Weighted Anderson clusters for the spin-(2, ½, ½) Heisenberg double sawtooth chain

Each cell n ∈ ℤ has spins aₙ, bₙ and cₙ of lengths 2, ½ and ½ (ħ = 1), and

H = Σₙ [aₙ·bₙ + aₙ·cₙ + bₙ·aₙ₊₁ + cₙ·aₙ₊₁ + 0.25 aₙ·aₙ₊₁].

Bound the ground-state energy per cell, e, by sharing each coupling among its copies in a finite cluster, equally and then optimally.

Gaps come from the printed, rounded bounds.

If the translates of K add up to H, then e is at least K's lowest level. All bounds are verified and rounded outwards. On the consecutive sites a₁, b₁, c₁, a₂, b₂ (written a₁…b₂), equal shares give

K = (1/2) (a₁·b₁ + a₂·b₂) + a₁·c₁ + b₁·a₂ + c₁·a₂ + (1/4) a₁·a₂.

The lowest sectors of K begin at −4.126 for total spin ½ (6 multiplets), −4.35004 for 3/2 (8), −4.206 for 5/2 (8) and −3.005 for 7/2 (7). So e ≥ −4.351.

The lowest multiplet has ⟨a₁·b₁⟩ = −0.35 and ⟨a₂·b₂⟩ = −1.49. To first order, moving part of a positive coupling to a copy with a higher mean raises the level. Optimizing and rounding gives

K = a₁·b₁ + a₁·c₁ + b₁·a₂ + c₁·a₂ + 0.25 a₁·a₂.

The lowest sectors of K begin at −3.75 for total spin ½, −4 for 3/2, −4 for 5/2 and −4 for 7/2. So e ≥ −4. These shares leave b₂ out altogether.

Matrix-product states of bond dimension χ give e ≤ −3.697 (χ = 2), −3.9941 (χ = 4), −3.9952 (χ = 8) and −3.9953 (χ = 16 to 48). For 10 of the 16 clusters tried, picked by their results, the table has the lower bound with equal shares, that level's total spin, and the bound with optimized shares. A gap is the distance to −3.9953 as a fraction of |e| ≈ 3.9953.

cluster | spins | states | equal shares | total spin | gap | optimized | gap | time
a₁…a₂ | 4 | 100 | −4 | degenerate | 0.12% | −4 | 0.12% | 0.02 s
a₁…b₂ | 5 | 200 | −4.351 | 3/2 | 8.9% | −4 | 0.12% | 0.04 s
a₁…c₂ | 6 | 400 | −4.634 | 2 | 16% | −4 | 0.12% | 0.06 s
a₁…a₃ | 7 | 2000 | −3.9987 | 4 | 0.085% | −3.9987 | 0.085% | 0.1 s
b₁…c₃ | 8 | 1600 | −5.097 | 0 | 28% | −4.00001 | 0.12% | 0.1 s
a₁…b₃ | 8 | 4000 | −4.159 | 5/2 | 4.1% | −3.9987 | 0.085% | 0.7 s
c₁…a₄ | 8 | 4000 | −4.159 | 5/2 | 4.1% | −3.9987 | 0.085% | 0.7 s
a₁…c₃ | 9 | 8000 | −4.357 | 2 | 9.1% | −3.9986 | 0.083% | 2 s
b₁…b₄ | 10 | 16000 | −4.488 | ½ | 12% | −3.9986 | 0.083% | 8 s
c₁…c₄ | 10 | 16000 | −4.488 | ½ | 12% | −3.9986 | 0.083% | 9 s

So −3.9986 ≤ e ≤ −3.9953. The lower bound comes from the row a₁…c₃, by a separate certificate that is not printed. The cluster b₁…c₃, which cuts a₁·b₁, a₁·c₁, a₁·a₂ on the left and b₃·a₄, c₃·a₄, a₃·a₄ on the right, leaves an optimized gap of 0.00471, which is 1.4 times the 0.0034 of c₁…a₄, which cuts a₁·c₁, b₁·a₂, a₁·a₂ on the left and a₄·b₄, a₄·c₄, a₄·a₅ on the right. On c₁…a₄ optimizing gains 0.1603. With the rest kept equal, reweighting aₙ·bₙ, aₙ·cₙ, bₙ·aₙ₊₁ and cₙ·aₙ₊₁ alone recovers over 99.9% of the unrounded gain; aₙ·aₙ₊₁ alone, 1% (separate gains need not add up).

On c₁…c₄, the rounded shares below, listed from left to right, prove e ≥ −3.9987. This cluster's −3.9986 in the table above uses the shares before rounding. At the optimum, some state of the lowest level gives all copies of a term one mean. The means are uncertified.

term | copies' means at equal shares | new shares | common mean at the optimum | trial state
aₙ·bₙ | −0.47, −0.52, −1.48 | 0.5, 0.5, 0 | −1.233 | −1.218
aₙ·cₙ | −0.99, −1.12, −1.48 | 0.5, 0.5, 0 | −1.233 | −1.218
bₙ·aₙ₊₁ | −1.21, −1.18 | 0.5, 0.5 | −1.233 | −1.218
cₙ·aₙ₊₁ | −1.50, −0.73, −0.60 | 0, 0.5, 0.5 | −1.233 | −1.218
aₙ·aₙ₊₁ | −1.48, −1.17 | 0.125, 0.125 | 3.734 | 3.500

With coupling J on aₙ·aₙ₊₁, the cluster a₁…b₂ has these rounded best shares. The upper bounds use χ ≤ 16.

J | equal-share bound | shares of aₙ·bₙ | e ≥ | e ≤
0.125 | −4.640 | 1, 0 | −4.5 | −4.439
0.375 | −4.596 | 1, 0 | −4.125 | −3.964
0.5 | −5.099 | 1, 0 | −4.5 | −4.205
0.75 | −6.215 | 1, 0 | −5.75 | −4.845